A sum of squares for the XY model in a field on an open chain of three sites

Each site has a spin ½ with Pauli matrices X, Y, Z, and a string is a product of these. Enclose the lowest eigenvalue E₀ of
  (a) H = −2X₁X₂ − 2X₂X₃ − Y₁Y₂ − Y₂Y₃ − Z₁ − 5Z₂ − Z₃
  (b) H = 3X₁X₂ + 3X₂X₃ − 2Y₁Y₂ − 3Y₂Y₃ − 4X₁ − 4X₂ − X₃
  (c) H = −X₁X₂ − X₂X₃ + 3Y₁Y₂ + 3Y₂Y₃ − X₁ − 4X₂ − X₃

Bounds are rounded outwards (lower ones down, upper ones up). Unless stated otherwise, percentages come from the rounded numbers as printed.

(a) Giving each term its own lowest eigenvalue, E₀ ≥ −13. The aim is to write the energy as a constant plus squares A†A, whose means cannot be negative. H is unchanged by the site permutation (1 3). Average the ground state over the group that this generates, and write ≃ between operators that then have equal means. Then H ≃ −4X₁X₂ − 2Y₁Y₂ − 2Z₁ − 5Z₂. In A†A, two strings with real coefficients leave a cross term only if they commute, and a relative factor i reverses that. Take
  A₁ = 3Y₂ − 2Y₃ − 4iX₂ + 3iX₃
    A₁†A₁ = 38 − 12Y₂Y₃ − 24Z₂ − 12Z₃ − 24X₂X₃ ≃ 38 − 12Y₁Y₂ − 24Z₂ − 12Z₁ − 24X₁X₂
Let W = A₁†A₁, and compare it with the energy term by term:
operator | coefficient in W | in 6H
X₁X₂ | −24 | −24
Y₁Y₂ | −12 | −12
Z₁ | −12 | −12
Z₂ | −24 | −30
1 | 38 | 0
So 6H ≃ W − 38 − 6Z₂. As ⟨W⟩ ≥ 0 and no string's mean exceeds 1 in size, E₀ ≥ (−38 − 6)/6 = −22/3 ≥ −7.3334.

For an upper bound, take the state (unnormalized, with Z = 1 on ↑):
  7|↑↑↑⟩ + |↑↓↓⟩ + |↓↑↓⟩ + |↓↓↑⟩ on sites 1, 2 and 3, with ⟨Z₁⟩ = ⟨Z₂⟩ = ⟨Z₃⟩ = 12/13, ⟨X₁X₂⟩ = ⟨X₂X₃⟩ = 4/13, ⟨Y₁Y₂⟩ = ⟨Y₂Y₃⟩ = −3/13
This gives ⟨H⟩ = −2·(4/13) − 2·(4/13) + 3/13 + 3/13 − 12/13 − 5·(12/13) − 12/13 = −94/13 ≤ −7.2307.

Hence −7.3334 ≤ E₀ ≤ −7.2307, a gap of 1.4% of the trial energy's depth below the spectrum's mean (at 0). Numerically (uncertified) E₀ ≈ −7.2496, so the lower bound has 82% of the slack.

(b) Term by term, E₀ ≥ −20. Take
  A₁ = 3X₁X₂ + 6Y₁Y₂ − 2X₁ − 6X₂ − 3X₃ + 4iY₁Z₂ + 3iZ₁Y₂ − 3iY₁Z₂X₃ − 2Z₁Z₂
    A₁†A₁ = 132 + 16Z₁Z₂ − 72X₂ − 88X₁ − 36X₁X₂X₃ − 48Y₁Y₂ + 72X₂X₃ + 72X₁X₂ + 24X₁X₃ − 24X₃
  A₂ = 8X₁X₂ − 3X₂X₃ + 2Y₁Y₂ − 3X₁ − 8iX₁Z₂Y₃
    A₂†A₂ = 150 − 48X₁X₃ − 32Z₁Z₂ − 48X₂ − 128Y₂Y₃ + 18X₁X₂X₃
Let W = 2A₁†A₁ + A₂†A₂:
operator | in W | in 48H
X₁X₂ | 2·72 = 144 | 144
X₂X₃ | 2·72 = 144 | 144
Y₁Y₂ | 2·(−48) = −96 | −96
Y₂Y₃ | −128 | −144
X₁ | 2·(−88) = −176 | −192
X₂ | 2·(−72) − 48 = −192 | −192
X₃ | 2·(−24) = −48 | −48
Z₁Z₂ | 2·16 − 32 = 0 | 0
X₁X₂X₃ | 2·(−36) + 18 = −54 | 0
X₁X₃ | 2·24 − 48 = 0 | 0
1 | 2·132 + 150 = 414 | 0
So 48H = W − 414 − 16Y₂Y₃ − 16X₁ + 54X₁X₂X₃. Thus E₀ ≥ (−414 − 16 − 16 − 54)/48 = −125/12 ≥ −10.4167.

For an upper bound, take the state:
  6|↑↑↑⟩ + |↑↑↓⟩ + |↑↓↑⟩ − 5|↑↓↓⟩ + 5|↓↑↑⟩ − |↓↑↓⟩ − |↓↓↑⟩ − 6|↓↓↓⟩ on sites 1, 2 and 3, with ⟨X₁⟩ = 58/63, ⟨X₂⟩ = ⟨X₃⟩ = 2/63, ⟨X₁X₂⟩ = −2/63, ⟨Y₁Y₂⟩ = 22/63, ⟨X₂X₃⟩ = −58/63, ⟨Y₂Y₃⟩ = 62/63
This gives ⟨H⟩ = 3·(−2/63) + 3·(−58/63) − 2·(22/63) − 3·(62/63) − 4·(58/63) − 4·(2/63) − 2/63 = −652/63 ≤ −10.3492.

Hence −10.4167 ≤ E₀ ≤ −10.3492, a gap of 0.65% of the trial energy's depth below the spectrum's mean (at 0). Numerically E₀ ≈ −10.3598, so the lower bound has 84% of the slack. Of the unrounded lower bound's slack in the ground state, in shares rounded to add up, the squares in turn hold 26%, 25%, and the leftover terms 49%.

(c) Term by term, E₀ ≥ −14. H is unchanged by the site permutation (1 3). Average the ground state over the group that this generates, and write ≃ between operators that then have equal means. Then H ≃ −2X₁X₂ + 6Y₁Y₂ − 2X₁ − 4X₂. Take
  A₁ = 4 − 10X₁X₂ + 3Y₂Y₃ + 4X₂ − 3iZ₁Y₂ + 6Z₁Z₂
    A₁†A₁ = 186 − 80X₁X₂ + 24Y₂Y₃ − 4X₂ + 72Z₁Z₂ − 80X₁ + 120Y₁Y₂ ≃ 186 − 80X₁X₂ + 144Y₁Y₂ − 4X₂ + 72Z₁Z₂ − 80X₁
  A₂ = 8Y₂ + 4Y₃ + 6iZ₂ − 3iZ₁X₂
    A₂†A₂ = 125 + 64Y₂Y₃ − 96X₂ − 48Z₁Z₂ ≃ 125 + 64Y₁Y₂ − 96X₂ − 48Z₁Z₂
Let W = 2A₁†A₁ + 3A₂†A₂:
operator | in W | in 80H
X₁X₂ | 2·(−80) = −160 | −160
Y₁Y₂ | 2·144 + 3·64 = 480 | 480
X₁ | 2·(−80) = −160 | −160
X₂ | 2·(−4) + 3·(−96) = −296 | −320
Z₁Z₂ | 2·72 + 3·(−48) = 0 | 0
1 | 2·186 + 3·125 = 747 | 0
So 80H ≃ W − 747 − 24X₂. Thus E₀ ≥ (−747 − 24)/80 = −9.6375.

For an upper bound, take the state:
  7|↑↑↑⟩ + 6|↑↑↓⟩ + 2|↑↓↑⟩ + 6|↑↓↓⟩ + 6|↓↑↑⟩ + 2|↓↑↓⟩ + 6|↓↓↑⟩ + 7|↓↓↓⟩ on sites 1, 2 and 3, with ⟨X₁⟩ = ⟨X₃⟩ = ⟨X₁X₂⟩ = ⟨X₂X₃⟩ = 108/125, ⟨X₂⟩ = 4/5, ⟨Y₁Y₂⟩ = ⟨Y₂Y₃⟩ = −12/25
This gives ⟨H⟩ = −108/125 − 108/125 + 3·(−12/25) + 3·(−12/25) − 108/125 − 4·(4/5) − 108/125 = −9.536.

Hence −9.6375 ≤ E₀ ≤ −9.536, a gap of 1.1% of the trial energy's depth below the spectrum's mean (at 0). Numerically E₀ ≈ −9.5440, so the lower bound has 92% of the slack. The squares hold 25%, 2%, and the leftover terms 73%.